Proving the ground-state spin of a seven-site cluster with 11 bonds as a site energy varies

The seven sites have one orbital each, and the 11 bonds are 1–2–…–7, 1–7, 2–6, 3–5, 3–7 and 4–6. The Hamiltonian is H = −t Σ hᵢⱼ + U Σ nᵢ↑nᵢ↓, where hᵢⱼ = Σσ (c†ᵢσ cⱼσ + h.c.) hops along a bond. Here t = 1 and U = 12, so energies are in units of t.

Let H(λ) be this Hamiltonian with the energy of site 1 lowered by λ. E(S) is the finite model's lowest energy with nine electrons and total spin S. Which spin is lowest at each point of 0 ≤ λ ≤ 6?

Lower bounds are rounded down, intervals where the spin is proved are rounded inwards, and those that contain a crossing outwards. Percentages come from the printed intervals.

Values on a grid prove nothing in between, but each E is a minimum of functions linear in λ, and so is concave. It therefore lies above the chord through any two lower bounds, between their points, and below the straight line ⟨H(λ)⟩ of any one trial state, whose slope is that state's occupation of the shifted sites, with a minus sign. The lower bounds below come from verified Cholesky factorizations (the numbers of multiplets are 490 for S = 1/2 and 224 for S = 3/2; 0.5 s in all), and the lines from the lowest state at each point, rounded upwards.

λ | E(1/2) ≥ | line above E(1/2) | E(3/2) ≥ | line above E(3/2) | other spins ≥
0 | 18.7888 | 18.7889 − 1.1694λ | 18.8288 | 18.8289 − 1.2368λ | 19.4585
0.5 | 18.1867 | 18.8084 − 1.2432λ | 18.1887 | 18.8527 − 1.3279λ | 18.7304
0.54 | 18.1368 | 18.8121 − 1.2503λ | 18.1354 | 18.8571 − 1.3363λ | 18.6697
1 | 17.5411 | 18.8847 − 1.3435λ | 17.4695 | 19.0488 − 1.5792λ | 17.9459
2 | 15.9263 | 19.5964 − 1.835λ | 15.8052 | 19.2827 − 1.7387λ | 16.2335
3.5 | 13.1047 | 19.8091 − 1.9155λ | 13.0863 | 19.6267 − 1.8686λ | 13.4522
4 | 12.1431 | 19.8644 − 1.9303λ | 12.1456 | 19.7173 − 1.8928λ | 12.4961
6 | 8.2442 | 20.0252 − 1.9634λ | 8.2981 | 19.9751 − 1.9461λ | 8.6066

The lines above E(1/2) from λ = 4 and 6 meet at λ ≈ 4.858, at a height of 10.4870. The nearest rival chord, under E(3/2), is at 10.4950 there and clears both ends too, so S = 1/2 on that whole interval. Between λ = 4 and 3.5, the chord under E(3/2) minus the line 19.8644 − 1.9303λ above E(1/2) goes from 0.0024 to −0.02205, which gives S = 1/2 from 4 down to 3.951. Between λ = 0.54 and 0.5, the chord under E(1/2) minus the line 18.8571 − 1.3363λ above E(3/2) goes from 0.001302 to −0.00225, which gives S = 3/2 from 0.54 down to 0.526. The points were chosen one at a time, each near the middle of a stretch that was still open, skipping any where the two lowest E(S) nearly tie numerically at both ends. Using every interval's chords and the lines from its two ends, they decide this much:

point added | proved | share of the range left open
0 and 6 | S = 1/2 on (0, 0.06) and (5.75, 6) | 95%
4 | S = 1/2 on (0, 0.07) and (4, 6) | 66%
2 | S = 1/2 on (0, 0.11) and (3.98, 6); S = 3/2 on (1.61, 2.79) | 45%
1 | S = 1/2 on (0, 0.21) and (3.98, 6); S = 3/2 on (0.79, 2.79) | 30%
3.5 | S = 1/2 on (0, 0.21) and (3.96, 6); S = 3/2 on (0.79, 3.9) | 11%
0.5 | S = 1/2 on (0, 0.509) and (3.951, 6); S = 3/2 on (0.556, 3.901) | 1.6%
0.54 | S = 1/2 on (0, 0.521) and (3.951, 6); S = 3/2 on (0.526, 3.901) | 0.92%

The doublet and the quartet cross somewhere in 0.521 ≤ λ ≤ 0.526. At λ = 0.54 their lines' slopes are −1.2503 and −1.3363, so raising λ favours the quartet. The quartet and the doublet cross somewhere in 3.901 ≤ λ ≤ 3.951. At λ = 4 their lines' slopes are −1.8928 and −1.9303, so raising λ favours the doublet.